A particle in a wavy disc with the harmonics 1, 3 and 6

A hard wall follows (ρ cos t, ρ sin t), with ρ = 1 + 0.2 cos t + 0.05 cos 3t + 0.05 cos 6t. Bound the lowest eigenvalue λ of the continuum −∇² inside.

Bounds, including those on the sums u and v, are rounded outwards (lower ones down, upper ones up). Percentages come from the printed bounds.

The area is 1.0225π, so Faber–Krahn gives λ ≥ 5.655. In polar coordinates, these two sums solve −∇²ψ = k²ψ exactly, for k = 2.34 and 2.46:

u = J₀(2.34r) + 0.47 J₁(2.34r) cos θ + 0.03 J₂(2.34r) cos 2θ + 0.33 J₃(2.34r) cos 3θ − 0.19 J₄(2.34r) cos 4θ + 0.11 J₅(2.34r) cos 5θ + 13 J₆(2.34r) cos 6θ
v = J₀(2.46r) + 0.54 J₁(2.46r) cos θ − 0.06 J₂(2.46r) cos 2θ + 0.44 J₃(2.46r) cos 3θ − 0.68 J₄(2.46r) cos 4θ + 0.35 J₅(2.46r) cos 5θ + 8.8 J₆(2.46r) cos 6θ

Along the part of the wall that symmetry doesn't repeat, with each term rounded to three decimals and left out if that gives zero:

t | r | u on the wall | v on the wall
0° | 1.300 | −0.274 + 0.152 + 0.015 + 0.104 − 0.026 + 0.005 + 0.159 = 0.135 | −0.320 + 0.142 − 0.029 + 0.151 − 0.108 + 0.020 + 0.141 = −0.003
15° | 1.229 | −0.215 + 0.174 + 0.013 + 0.067 − 0.011 + 0.001 = 0.029 | −0.267 + 0.173 − 0.025 + 0.097 − 0.046 + 0.004 = −0.064
30° | 1.123 | −0.110 + 0.188 + 0.007 + 0.008 − 0.002 − 0.072 = 0.019 | −0.170 + 0.197 − 0.014 + 0.035 − 0.009 − 0.064 = −0.025
45° | 1.106 | −0.091 + 0.158 − 0.054 + 0.016 − 0.002 = 0.027 | −0.152 + 0.166 − 0.080 + 0.066 − 0.007 = −0.007
60° | 1.100 | −0.084 + 0.112 − 0.007 − 0.076 + 0.008 + 0.001 + 0.065 = 0.019 | −0.145 + 0.119 + 0.014 − 0.112 + 0.033 + 0.005 + 0.057 = −0.029
75° | 1.016 | 0.014 + 0.064 − 0.011 − 0.045 − 0.006 + 0.002 = 0.018 | −0.049 + 0.069 + 0.023 − 0.067 − 0.025 + 0.007 = −0.042
90° | 0.950 | 0.098 − 0.012 − 0.009 − 0.028 = 0.049 | 0.036 + 0.025 − 0.040 − 0.026 = −0.005
105° | 0.984 | 0.055 − 0.066 − 0.011 + 0.042 − 0.005 − 0.001 = 0.014 | −0.008 − 0.072 + 0.023 + 0.063 − 0.022 − 0.006 = −0.022
120° | 1.000 | 0.034 − 0.125 − 0.006 + 0.062 + 0.006 − 0.001 + 0.038 = 0.008 | −0.028 − 0.137 + 0.013 + 0.092 + 0.024 − 0.003 + 0.034 = −0.005
135° | 0.894 | 0.171 − 0.189 + 0.034 + 0.008 + 0.001 = 0.025 | 0.111 − 0.212 + 0.050 + 0.032 + 0.003 = −0.016
150° | 0.777 | 0.330 − 0.237 + 0.005 + 0.002 − 0.009 = 0.091 | 0.275 − 0.272 − 0.010 + 0.010 + 0.002 − 0.008 = −0.003
165° | 0.771 | 0.337 − 0.264 + 0.008 − 0.023 − 0.002 = 0.056 | 0.283 − 0.303 − 0.017 − 0.035 − 0.010 = −0.082
180° | 0.800 | 0.298 − 0.273 + 0.010 − 0.036 − 0.005 − 0.001 + 0.011 = 0.004 | 0.242 − 0.312 − 0.021 − 0.055 − 0.022 − 0.002 + 0.010 = −0.160

A fine grid with a bound on the second derivative proves u ≥ 0.0033 and v ≤ −0.0016 on the whole wall. As v(0) = 1, a nodal domain of v lies inside, so λ ≤ 2.46² = 6.0516. If u were negative somewhere inside, that nodal domain would have the level 2.34², and so by Faber–Krahn an area of at least 1.056π. The area 1.0225π is too small. So u is positive, and by Barta λ ≥ 2.34² = 5.4756, which falls short of the first bound. Linear programs for the coefficients, which must leave a margin for the gaps in the grid, give:

highest order | lower | upper | gap/upper | time
0 | 3.42 | 10.00 | 66% | 0.1 s
1 | 4.67 | 6.49 | 28% | 0.3 s
2 | 4.76 | 6.36 | 25% | 0.3 s
4 | 5.21 | 6.28 | 17% | 0.5 s
7 | 5.66 | 5.91 | 4.2% | 0.7 s
11 | 5.72 | 5.84 | 2.1% | 1.1 s
17 | 5.755 | 5.811 | 0.96% | 1.5 s

The best lower bound, 5.755, beats Faber–Krahn by 1.8%.